Three electrons on a ring with a lattice of five wells

Three electrons (ħ = m = 1) move in the continuum on a ring of circumference 10, with −5 ≤ x ≤ 5, in the potential v(x) = −2 cos(πx). They have the softened Coulomb repulsion w(r) = 1/√(r² + 0.25) along the chord r = (10/π)|sin(πΔx/10)|. E is the lowest doublet without flux. What does a flux Φ of half a quantum do?

Bounds, including those on w and one-electron levels, are rounded outwards (lower ones down, upper ones up). Gaps come from the printed numbers.

The lowest one-electron levels are:
Φ | orbital | free wavenumber | energy to first order in v | certified at least
0 | 1 | 0 | 0 + 0 | −0.380
0 | 2, 3 | ±(1/5)π | 0.197 + 0 ± 0 | −0.240, −0.240
0 | 4, 5 | ±(2/5)π | 0.790 + 0 ± 0 | 0.070, 0.070
½ | 1, 2 | ±(1/10)π | 0.049 + 0 ± 0 | −0.344, −0.344
½ | 3, 4 | ±(3/10)π | 0.444 + 0 ± 0 | −0.086, −0.086
Dropping w gives E ≥ −2 × 0.380 − 0.240 = −1.000, and w ≥ w(10/π) ≥ 0.310 for each of three pairs raises that to −0.070.

A preliminary trial state gives E ≤ 0.4. Bazley's inequality w ≥ P[P(w + c)⁻¹P]⁻¹P − c holds for any projection P and shift c > 0. If P keeps the orbital products with energy under the cutoff 0.4 + 3c, all others stay at or above 0.4, and a finite matrix gives the bound. Projected singly, the pairs in the orbitals (1,1,2), even or odd under exchange, would trade means for harmonic means:
pair | number | ⟨w⟩ | 1/⟨1/(w + 0.5)⟩ − 0.5
(1,1) even | 1 | 0.655 | 0.530
(1,2) odd | 1.5 | 0.656 − 0.269 ≈ 0.387 | 0.374
(1,2) even | 0.5 | 0.656 + 0.269 ≈ 0.925 | 0.754
First order is about −1.000 + 0.655 + 1.5 × 0.387 + 0.5 × 0.925 ≈ 0.698. The cutoff 1.9 keeps 58 doublets and gives 0.384.

Rayleigh–Ritz gives upper bounds, and gaps are relative to w's effect, 1.39.
c | cutoff | states | lower | upper | gap | time
0.5 | 1.9 | 58 | 0.384 | 0.396 | 0.86% | 70 ms
1.5 | 4.9 | 190 | 0.3907 | 0.3920 | 0.094% | 90 ms
3 | 9.4 | 461 | 0.39140 | 0.39158 | 0.013% | 0.24 s
7 | 21.4 | 1562 | 0.391516 | 0.391531 | 0.0011% | 2.7 s
So 0.391516 ≤ E ≤ 0.391531.

The same method encloses the other states.
state | bound without w | main orbitals and weight | lower | upper | minus E
lowest quartet at Φ = 0 | −0.860 | degenerate | 0.382771 | 0.382792 | [−0.008760, −0.008724]
lowest doublet at Φ = ½ | −1.032 | degenerate | 0.361547 | 0.361563 | [−0.029984, −0.029953]
lowest quartet at Φ = ½ | −0.774 | degenerate | 0.468184 | 0.468203 | [0.076653, 0.076687]
The flux lowers the ground state by between 0.021208 and 0.021245. The ground state is a quartet at Φ = 0 and a doublet at Φ = ½.

Other repulsions give:
w | ground state at Φ = 0 | at Φ = ½ | shift
0.1/√(r² + 0.25) | doublet [−0.83503, −0.83499] | doublet [−0.86653, −0.86649] | [−0.03154, −0.03146]
0.25/√(r² + 0.25) | doublet [−0.60675, −0.60663] | doublet [−0.63818, −0.63807] | [−0.03155, −0.03132]
0.5/√(r² + 0.25) | doublet [−0.25677, −0.25658] | doublet [−0.28777, −0.28760] | [−0.03119, −0.03083]
1.5/√(r² + 0.25) | quartet [0.99144, 0.99146] | doublet [0.98336, 0.98349] | [−0.00810, −0.00795]